A wire network of nine cells at flux 1/5 per square

1 2 3 4 5
1 6 7 8 9

Equal digits mark the unit squares of one cell, and thin wires follow the cells' outlines. With f = 1/5 flux quanta per square, bound the lowest eigenvalue λ of (−i d/ds − a)², where a is the vector potential along a wire and junctions are Kirchhoff. In a superconductor, λ sets the Little–Parks shift of Tc.

Bounds are rounded outwards (lower ones down, upper ones up). Percentages come from the printed bounds.

From the picture's lower left corner, the junctions are at A(1, 2), B(2, 2), C(3, 2), D(4, 2), E(1, 1), F(2, 1), G(3, 1), H(4, 1), I(5, 1), J(1, 0), K(2, 0), L(3, 0), M(4, 0). A ring of length P whose flux is δ from an integer costs at least (2πδ/P)². Share out each wire's kinetic energy among rings:

cells enclosed | wires | P | flux | level | share | share×level ≥
1 | AE AJ EJ | 6 | 2/5 | 4π²/225 | 1/4 | 0.043
1, 2 | AB AJ BF EF EJ | 8 | 3/5 | π²/100 | 1/4 | 0.024
1, 6 | AE AJ EF FK JK | 8 | 3/5 | π²/100 | 1/4 | 0.024
2, 3 | AB AE BC CG EF FG | 6 | 2/5 | 4π²/225 | 1/4 | 0.043
2, 6 | AB AE BF EJ FK JK | 6 | 2/5 | 4π²/225 | 1/4 | 0.043
3, 4 | BC BF CD DH FG GH | 6 | 2/5 | 4π²/225 | 1/4 | 0.043
3, 7 | BC BF CG FK GL KL | 6 | 2/5 | 4π²/225 | 1/4 | 0.043
4, 5 | CD CG DI GH HI | 6 | 2/5 | 4π²/225 | 1/4 | 0.043
5, 9 | DH DI HM IM | 6 | 2/5 | 4π²/225 | 1/2 | 0.087
6, 7 | EF EJ FG GL JK KL | 6 | 2/5 | 4π²/225 | 1/4 | 0.043
8, 9 | GH GL HI IM LM | 6 | 2/5 | 4π²/225 | 1/4 | 0.043
4, 5, 8 | CD CG DI GL HI HM LM | 8 | 3/5 | π²/100 | 1/4 | 0.024
7, 8, 9 | FG FK GH HI IM KL LM | 8 | 3/5 | π²/100 | 1/4 | 0.024
1, 2, 3, 4, 6, 7, 8 | AB AJ BC CD DH HM JK KL LM | 12 | 8/5 | π²/225 | 1/4 | 0.010

No wire's shares may exceed 1 in all, and each wire collects share×level from every ring through it. The phase θ is for later.

wire | cells beside it | ℓ | θ = 2πf∫x dy | share used | cost per probability
AB | 2 | 1 | 0 | 1 | 0.024 + 0.043 + 0.043 + 0.010 = 0.120
AE | 1, 2 | 1 | −2π/5 | 1 | 0.043 + 0.024 + 0.043 + 0.043 = 0.153
AJ | 1 | 4 | 0 | 1 | 0.043 + 0.024 + 0.024 + 0.010 = 0.101
BC | 3 | 1 | 0 | 1 | 0.043 + 0.043 + 0.043 + 0.010 = 0.139
BF | 2, 3 | 1 | −4π/5 | 1 | 0.024 + 0.043 + 0.043 + 0.043 = 0.153
CD | 4 | 1 | 0 | 1 | 0.043 + 0.043 + 0.024 + 0.010 = 0.120
CG | 3, 4 | 1 | −6π/5 | 1 | 0.043 + 0.043 + 0.043 + 0.024 = 0.153
DH | 4, 5 | 1 | −8π/5 | 1 | 0.043 + 0.087 + 0.010 = 0.140
DI | 5 | 2 | −2π | 1 | 0.043 + 0.087 + 0.024 = 0.154
EF | 2, 6 | 1 | 0 | 1 | 0.024 + 0.024 + 0.043 + 0.043 = 0.134
EJ | 1, 6 | 1 | −2π/5 | 1 | 0.043 + 0.024 + 0.043 + 0.043 = 0.153
FG | 3, 7 | 1 | 0 | 1 | 0.043 + 0.043 + 0.043 + 0.024 = 0.153
FK | 6, 7 | 1 | −4π/5 | 1 | 0.024 + 0.043 + 0.043 + 0.024 = 0.134
GH | 4, 8 | 1 | 0 | 1 | 0.043 + 0.043 + 0.043 + 0.024 = 0.153
GL | 7, 8 | 1 | −6π/5 | 1 | 0.043 + 0.043 + 0.043 + 0.024 = 0.153
HI | 5, 9 | 1 | 0 | 1 | 0.043 + 0.043 + 0.024 + 0.024 = 0.134
HM | 8, 9 | 1 | −8π/5 | 1 | 0.087 + 0.024 + 0.010 = 0.121
IM | 9 | 2 | −2π | 1 | 0.087 + 0.043 + 0.024 = 0.154
JK | 6 | 1 | 0 | 1 | 0.024 + 0.043 + 0.043 + 0.010 = 0.120
KL | 7 | 1 | 0 | 1 | 0.043 + 0.043 + 0.024 + 0.010 = 0.120
LM | 8 | 1 | 0 | 1 | 0.043 + 0.024 + 0.024 + 0.010 = 0.101

The cheapest wire bounds the whole, so λ ≥ 0.101, set by AJ and LM. From above, London's trial state has constant modulus. If its phase winds (1, 0, 0, 0, 0, 0, 0, 0, 0) times around the cells, its loop currents 2πj obey Kirchhoff's equations, with lengths as resistances and winding − flux as the source:

6j₁ − j₂ − j₆ = 1 − 2/5
−j₁ + 4j₂ − j₃ − j₆ = −1/5
−j₂ + 4j₃ − j₄ − j₇ = −1/5
−j₃ + 4j₄ − j₅ − j₈ = −1/5
−j₄ + 4j₅ − j₉ = −1/5
−j₁ − j₂ + 4j₆ − j₇ = −1/5
−j₃ − j₆ + 4j₇ − j₈ = −1/5
−j₄ − j₇ + 4j₈ − j₉ = −1/5
−j₅ − j₈ + 4j₉ = −1/5

Thus j = (11, −15, −24, −25, −19, −15, −24, −25, −19)/160, and Σj×(right side) = 199/800. Times 4π², over the total length 26, this gives λ ≤ 0.3778. The windings (1, 0, 0, 0, 0, 0, 0, 1, 0) give the next-lowest value, 0.4007.

Solving on each wire gives an exact count. The levels below k² number Σ⌊kℓ/π⌋ plus the negative pivots of the Hermitian matrix with diagonal Σ cot kℓ and off-diagonals −Σexp(iθ)/sin kℓ.

Here every kℓ is below π, so only the pivots count.

k | pivots, A to M | count
0.533 | 2.76, 3.68, 4.03, 2.98, 2.96, 3.30, 3.96, 4.24, 1.10, 1.36, 1.44, 0.565, 0.012 | 0
0.5331 | 2.76, 3.68, 4.03, 2.98, 2.96, 3.30, 3.96, 4.24, 1.10, 1.36, 1.44, 0.550, −0.0020 | 1

The count gives 0.28408 ≤ λ ≤ 0.28420. The rings reach 36% of that upper bound, and London's exceeds it by 33%.

The three methods at this and other fields:

flux f | rings' bound, best shares | λ | London's bound | windings
1/20 | 0.0146 | 0.0283 to 0.0284 | 0.0287 | (0, 0, 0, 0, 0, 0, 0, 0, 0)
1/10 | 0.0584 | 0.109 to 0.110 | 0.115 | (0, 0, 0, 0, 0, 0, 0, 0, 0)
1/5 | 0.111 | 0.28408 to 0.28420 | 0.378 | (1, 0, 0, 0, 0, 0, 0, 0, 0)
3/10 | 0.135 | 0.272 to 0.273 | 0.498 | (1, 0, 0, 1, 0, 0, 1, 0, 0)
2/5 | 0.0854 | 0.239 to 0.240 | 0.562 | (1, 0, 0, 1, 0, 0, 1, 0, 1)
1/2 | 0.154 | 0.207 to 0.208 | 0.472 | (1, 0, 1, 0, 1, 1, 0, 1, 0)